Local energies for two electrons on a graph of eight sites and ten bonds

The bonds ⟨ij⟩ are 1–2, 2–3, 2–4, 2–5, 3–4, 3–5, 3–6, 4–5, 4–7, 5–8. An up and a down electron hop with amplitude −t, and have energy U on the same site and V on bonded sites. Enclose the lowest eigenvalue E₀ for
  (a) t = 2 on 1–2, 3–6, 4–7, 5–8 and 3 elsewhere; U = −4; V = 3
  (b) t = 1; U = 8; V = 2
  (c) t = 1; U = 2; V = −4

Bounds are rounded outwards (lower ones down, upper ones up). Percentages come from the rounded numbers as printed.

(a) Let ψ depend on the particles' sites, in the order named. No off-diagonal element is positive, so by Perron–Frobenius some ground state is nonnegative and has every symmetry. Up to the site permutations (1 6 7 8)(2 3 4 5) and (1 6)(2 3), and exchanging the electrons, the amplitudes (with their weights) are ψ₁ on [1,1] (4), ψ₂ on [1,2] (8), ψ₃ on [1,3] (24), ψ₄ on [1,6] (12), ψ₅ on [2,2] (4), ψ₆ on [2,3] (12). The weight w counts the configurations that share an amplitude. H is symmetric for the squared norm Σ wψ², and ⟨H⟩ = Σ wψ(Hψ)/Σ wψ². On the amplitudes, H acts as
  (Hψ)₁ = −4ψ₁ − 4ψ₂
  (Hψ)₂ = −2ψ₁ + 3ψ₂ − 9ψ₃ − 2ψ₅
  (Hψ)₃ = −3ψ₂ − 6ψ₃ − 2ψ₄ − 2ψ₆
  (Hψ)₄ = −4ψ₃
  (Hψ)₅ = −4ψ₂ − 4ψ₅ − 18ψ₆
  (Hψ)₆ = −4ψ₃ − 6ψ₅ − 9ψ₆
The row sums are −8, −10, −13, −4, −26, −19, so E₀ ≥ −26 (Gershgorin).

For any positive ψ, the lowest level is a weighted average of the entry-by-entry ratios Hψ/ψ, as the overlap of ψ with that nonnegative ground state shows. So the least ratio is a lower bound (Barta), while ⟨H⟩ is an upper bound. ψ = (1, 1, 1, 1, 4, 3) gives Hψ = (−8, −16, −17, −4, −74, −55), with ratios of about −8, −16, −17, −4, −18.5, −18.33. The least gives E₀ ≥ −37/2 = −18.5, and ⟨H⟩ = (−32 − 128 − 408 − 48 − 1184 − 1980)/(4 + 8 + 24 + 12 + 64 + 108) = −189/11 ≤ −17.1818.

ψ = (1, 2, 2, 1, 11, 8) gives Hψ = (−12, −36, −36, −8, −196, −146), with ratios of about −12, −18, −18, −8, −17.82, −18.25. The least gives E₀ ≥ −73/4 = −18.25, and ⟨H⟩ = (−48 − 576 − 1728 − 96 − 8624 − 14016)/(4 + 32 + 96 + 12 + 484 + 768) = −6272/349 ≤ −17.9713.

ψ = (5, 15, 15, 4, 85, 63) gives Hψ = (−80, −270, −269, −60, −1534, −1137), with ratios of about −16, −18, −17.93, −15, −18.05, −18.05. The least gives E₀ ≥ −379/21 ≥ −18.0477, and ⟨H⟩ = (−1600 − 32400 − 96840 − 2880 − 521560 − 859572)/(100 + 1800 + 5400 + 192 + 28900 + 47628) ≤ −18.0296.

Hence −18.0477 ≤ E₀ ≤ −18.0296, a gap of 0.13% of the trial energy's depth below the best unsymmetrized configuration (at −4). Numerically (uncertified) E₀ ≈ −18.0315, so the lower bound has 90% of the slack.

(b) Now
  (Hψ)₁ = 8ψ₁ − 2ψ₂
  (Hψ)₂ = −ψ₁ + 2ψ₂ − 3ψ₃ − ψ₅
  (Hψ)₃ = −ψ₂ − 2ψ₃ − ψ₄ − ψ₆
  (Hψ)₄ = −2ψ₃
  (Hψ)₅ = −2ψ₂ + 8ψ₅ − 6ψ₆
  (Hψ)₆ = −2ψ₃ − 2ψ₅ − 2ψ₆
The row sums are 6, −3, −5, −2, 0, −6, so E₀ ≥ −6.

ψ = (1, 3, 4, 2, 4, 6) gives Hψ = (2, −11, −19, −8, −10, −28), with ratios of about 2, −3.67, −4.75, −4, −2.5, −4.67. The least gives E₀ ≥ −19/4 = −4.75, and ⟨H⟩ = (8 − 264 − 1824 − 192 − 160 − 2016)/(4 + 72 + 384 + 48 + 64 + 432) = −1112/251 ≤ −4.4302.

ψ = (2, 8, 13, 6, 11, 19) gives Hψ = (0, −36, −59, −26, −42, −86), with ratios of about 0, −4.5, −4.54, −4.33, −3.82, −4.53. The least gives E₀ ≥ −59/13 ≥ −4.5385, and ⟨H⟩ = (−2304 − 18408 − 1872 − 1848 − 19608)/(16 + 512 + 4056 + 432 + 484 + 4332) = −5505/1229 ≤ −4.4792.

ψ = (2, 12, 20, 9, 16, 29) gives Hψ = (−8, −54, −90, −40, −70, −130), with ratios of about −4, −4.5, −4.5, −4.44, −4.375, −4.48. The least gives E₀ ≥ −9/2 = −4.5, and ⟨H⟩ = (−64 − 5184 − 43200 − 4320 − 4480 − 45240)/(16 + 1152 + 9600 + 972 + 1024 + 10092) ≤ −4.4840.

Hence −4.5 ≤ E₀ ≤ −4.4840, a gap of 0.36% of the trial energy's depth below the best unsymmetrized configuration (at 0). Numerically E₀ ≈ −4.4842, so the lower bound has 99% of the slack.

(c) Now
  (Hψ)₁ = 2ψ₁ − 2ψ₂
  (Hψ)₂ = −ψ₁ − 4ψ₂ − 3ψ₃ − ψ₅
  (Hψ)₃ = −ψ₂ − 2ψ₃ − ψ₄ − ψ₆
  (Hψ)₄ = −2ψ₃
  (Hψ)₅ = −2ψ₂ + 2ψ₅ − 6ψ₆
  (Hψ)₆ = −2ψ₃ − 2ψ₅ − 8ψ₆
The row sums are 0, −9, −5, −2, −6, −12, so E₀ ≥ −12.

ψ = (1, 1, 1, 1, 2, 3) gives Hψ = (0, −10, −7, −2, −16, −30), with ratios 0, −10, −7, −2, −8, −10. The least gives E₀ ≥ −10, and ⟨H⟩ = (−80 − 168 − 24 − 128 − 1080)/(4 + 8 + 24 + 12 + 16 + 108) = −370/43 ≤ −8.6046.

ψ = (1, 4, 3, 1, 10, 17) gives Hψ = (−6, −36, −28, −6, −90, −162), with ratios of about −6, −9, −9.33, −6, −9, −9.53. The least gives E₀ ≥ −162/17 ≥ −9.5295, and ⟨H⟩ = (−24 − 1152 − 2016 − 72 − 3600 − 33048)/(4 + 128 + 216 + 12 + 400 + 3468) = −9978/1057 ≤ −9.4399.

ψ = (3, 17, 14, 3, 47, 84) gives Hψ = (−28, −160, −132, −28, −444, −794), with ratios of about −9.33, −9.41, −9.43, −9.33, −9.45, −9.45. The least gives E₀ ≥ −397/42 ≥ −9.4524, and ⟨H⟩ = (−336 − 21760 − 44352 − 1008 − 83472 − 800352)/(36 + 2312 + 4704 + 108 + 8836 + 84672) ≤ −9.4496.

Hence −9.4524 ≤ E₀ ≤ −9.4496, a gap of 0.051% of the trial energy's depth below the best unsymmetrized configuration (at −4). Numerically E₀ ≈ −9.44969, so the lower bound has 97% of the slack.